A correlation in the Ising ferromagnet on the edge-decorated honeycomb lattice

The infinite edge-decorated honeycomb lattice has sites A to E in each cell (x,y). The bonds are A–B, A–C, A–E(0,−1), B–D(−1,0), C–D, D–E and their translates, where a bare letter means cell 0. Each site has a spin + or −, and δᵢⱼ is 1 for equal spins and 0 otherwise. The Boltzmann weight has a factor 6^δᵢⱼ for each bond. Up to a shift of the energy's zero, that is H = −ΣJσᵢσⱼ with βJ = 0.896. Bound ⟨δᵢⱼ⟩ on sites A and E(0,−1), averaged over the lattice's symmetries, in any periodic Gibbs state.

Bounds are rounded outwards (lower ones down, upper ones up), and the gaps between them come from the printed numbers.

Averaging over lattice symmetries and reversing all spins keeps a state Gibbs. In a Gibbs state any finite set of free sites has Boltzmann probabilities given its boundary (the Dobrushin–Lanford–Ruelle equations), but the boundary's distribution is unknown. So any quantity's average lies between its least and greatest conditional mean, and terms that average to zero by symmetry may be added to it first. The tables give these conditional means, with one boundary state for each distinct row of means, and in each ⟨X⟩ is the wanted average.

Let site 0 = A be free, with the boundary 1 = B, 2 = C, 3 = E(0,−1). Take X = (δ₀₁ + δ₀₂ + δ₀₃)/3.
boundary | odds +:− | X
+++ | 216:1 | 216/217
++− | 6:1 | 13/21
X is least at ++−, so ⟨X⟩ ≥ 13/21. X is greatest at +++, so ⟨X⟩ ≤ 216/217.

Let sites 0 = A and 1 = B be free, with the boundary 2 = C, 3 = E(0,−1), 4 = D(−1,0). Take X = δ₀₁ and Y = (δ₀₂ + δ₀₃)/2. By symmetry ⟨X⟩ = ⟨Y⟩.
boundary | odds ++:+−:−+:−− | X | Y | X − (3/7)(X − Y) | X + (2/7)(X − Y)
+++ | 216:6:1:1 | 31/32 | 111/112 | 0.978 | 1509/1568
++− | 216:216:1:36 | 36/67 | 432/469 | 2304/3283 | 0.428
+−+ | 36:1:6:6 | 6/7 | 1/2 | 0.704 | 0.959
X − (3/7)(X − Y) is least at ++−, so ⟨X⟩ ≥ 2304/3283. X + (2/7)(X − Y) is greatest at +++, so ⟨X⟩ ≤ 1509/1568.

Let sites 0 = A, 1 = B and 2 = C be free, with the boundary 3 = E(0,−1), 4 = D(−1,0), 5 = D. Take X = (δ₀₁ + δ₀₂)/2 and Y = (δ₀₃ + δ₁₄ + δ₂₅)/3. By symmetry ⟨X⟩ = ⟨Y⟩.
boundary | X | Y | X − (3/10)(X − Y) | X + (X − Y)
+++ | 192/199 | 4057/4179 | 0.967 | 4007/4179
++− | 109/148 | 1207/1554 | 1551/2072 | 0.696
+−− | 252/319 | 0.656 | 0.750 | 0.924
X − (3/10)(X − Y) is least at ++−, so ⟨X⟩ ≥ 1551/2072. X + (X − Y) is greatest at +++, so ⟨X⟩ ≤ 4007/4179.

Using every such identity gives a linear program for the boundary states' probabilities. Each row below adds one set of free sites, which replaces any that it contains. Gaps are relative to |⟨δᵢⱼ⟩ − 1/2|, the distance from random states, which is 0.376 at the Monte Carlo estimate ⟨δᵢⱼ⟩ ≈ 0.876.
region added | unknowns | ⟨δᵢⱼ⟩ ≥ | ⟨δᵢⱼ⟩ ≤ | gap | time
each single site | 4 | 0.619 | 0.973 | 94% | <0.01 s
A, B | 3 | 0.702 | 0.963 | 69% | <0.01 s
A, B, C | 3 | 0.748 | 0.958 | 56% | <0.01 s
D(−1,0), A, B | 8 | 0.748 | 0.958 | 56% | <0.01 s
E(0,−1), A, B, C | 7 | 0.776 | 0.958 | 48% | <0.01 s
C(−1,0), D(−1,0), A, B, C | 8 | 0.776 | 0.943 | 44% | 0.01 s
C(−1,0), D(−1,0), E(−1,0), A, B, C | 8 | 0.790 | 0.937 | 39% | 0.02 s
E(0,−1), C(−1,0), D(−1,0), E(−1,0), A, B, C | 5 | 0.790 | 0.937 | 39% | <0.01 s
E(1,−2), C(0,−1), D(0,−1), E(0,−1), A(1,−1), B(1,−1), A, B | 15 | 0.790 | 0.937 | 39% | 0.04 s
E(0,−1), E(1,−1), A, B, C, D, A(1,0), B(1,0), C(1,0) | 25 | 0.813 | 0.926 | 30% | 0.1 s

In row 10, the range is [0.783, 0.948] from one region and its own symmetries alone, the same with identities between single sites and [0.813, 0.926] with those between pairs. The largest shifts, in total variation, that each neighbour alone can cause in a site's distribution sum to as much as 3×5/7 ≈ 2.14, so Dobrushin's criterion does not apply. With the weight 6^(δᵢⱼ) changed to w^(δᵢⱼ), row 10 gives [0.710, 0.719] at w = 5/2, [0.779, 0.835] at w = 4, [0.840, 0.980] at w = 10 and [0.858, 0.997] at w = 20.